Temple's inequality for a Hulthén potential with exponential terms

(a) A particle in three dimensions has H = −∇² + V with V = −16/(e^r − 1) − e^(−r) (ħ²/2m = 1). E₀ is its lowest energy. Enclose E₀ from the mean and variance of H in simple states, with a proved bound on the next level.
(b) As in (a), with V = −16/(e^r − 1) − 2e^(−r).

Bounds are rounded outwards (lower ones down, upper ones up), and ρ is rounded down. Gaps and percentages come from the rounded numbers as printed.

(a) The ground state has no node, so work among s states. On u = rψ, with u(0) = 0, H acts as −u″ + Vu. Put z = 1 − e^(−r) ∈ (0, 1), so that z′ = 1 − z and V = −16/z + 15 + z.

Let E₁ be the bottom of the rest of the spectrum in this sector. The Hulthén potential V₀ = −17/z has levels eₙ = −(17 + (n + 1)²)²/(2n + 2)² while (n + 1)² < 17, and a continuum from −17. Since
  z(V − V₀ − 17) = 1 − 2z + z² = (1 − z)² ≥ 0
min–max gives E₁ ≥ −441/16 + 17 = −169/16.

If E₁ ≥ ρ, then (H − E₀)(H − ρ) ≥ 0, so a state of mean energy η < ρ and variance σ² gives Temple's bounds η − σ²/(ρ − η) ≤ E₀ ≤ η. Take ρ = −169/16.

For u = φ = z e^(−15r/2), (H + 229/4)u = zφ. Averaging over the normalized φ², ⟨zⁿ⁺¹⟩/⟨zⁿ⟩ = (n + 3)/(n + 18), so ⟨z⟩ = 1/6 and ⟨z²⟩ = 2/57. Then
  (u, (H + 229/4)u) = ⟨z⟩ = 1/6
  ‖(H + 229/4)u‖² = ⟨z²⟩ = 2/57
so η = −229/4 + 1/6 = −685/12 and σ² = 2/57 − (1/6)² = 5/684. Thus E₀ ≥ −685/12 − (5/684)/(−169/16 + 685/12) > −57.083491.

So −57.083491 ≤ E₀ ≤ −57.083333, a gap of 0.00028% of the binding energy. Numerically (uncertified) E₀ ≈ −57.0834413. On the same scale the lower bound misses it by under 0.0001%, and the upper by 0.00019%. By Eckart's inequality this state has a squared overlap of at least (ρ − η)/(ρ − E₀) ≥ (2233/48)/(−169/16 + 57.083491) ≥ 0.9999966 with the true one.

(b) Put z = 1 − e^(−r) ∈ (0, 1), so that z′ = 1 − z and V = −16/z + 14 + 2z.

The Hulthén potential V₀ = −17/z has levels eₙ = −(17 + (n + 1)²)²/(2n + 2)² while (n + 1)² < 17, and a continuum from −17. Since
  z(V − V₀ − 50/3) = 1 − 8z/3 + 2z² = 2(z − 2/3)² + 1/9 ≥ 0
min–max gives E₁ ≥ −441/16 + 50/3 = −523/48.

Take ρ = −12.

For u = φ = z e^(−15r/2), (H + 233/4)u = 2zφ. Averaging over the normalized φ², ⟨zⁿ⁺¹⟩/⟨zⁿ⟩ = (n + 3)/(n + 18), so ⟨z⟩ = 1/6 and ⟨z²⟩ = 2/57. Then
  (u, (H + 233/4)u) = ⟨2z⟩ = 1/3
  ‖(H + 233/4)u‖² = ⟨4z²⟩ = 8/57
so η = −233/4 + 1/3 = −695/12 and σ² = 8/57 − (1/3)² = 5/171. Thus E₀ ≥ −695/12 − (5/171)/(−12 + 695/12) > −57.91731.

So −57.91731 ≤ E₀ ≤ −57.91666, a gap of 0.0011% of the binding energy. Numerically (uncertified) E₀ ≈ −57.917097. On the same scale the lower bound misses it by 0.00037%, and the upper by 0.00075%. By Eckart's inequality this state has a squared overlap of at least (ρ − η)/(ρ − E₀) ≥ (551/12)/(−12 + 57.91731) ≥ 0.999985 with the true one.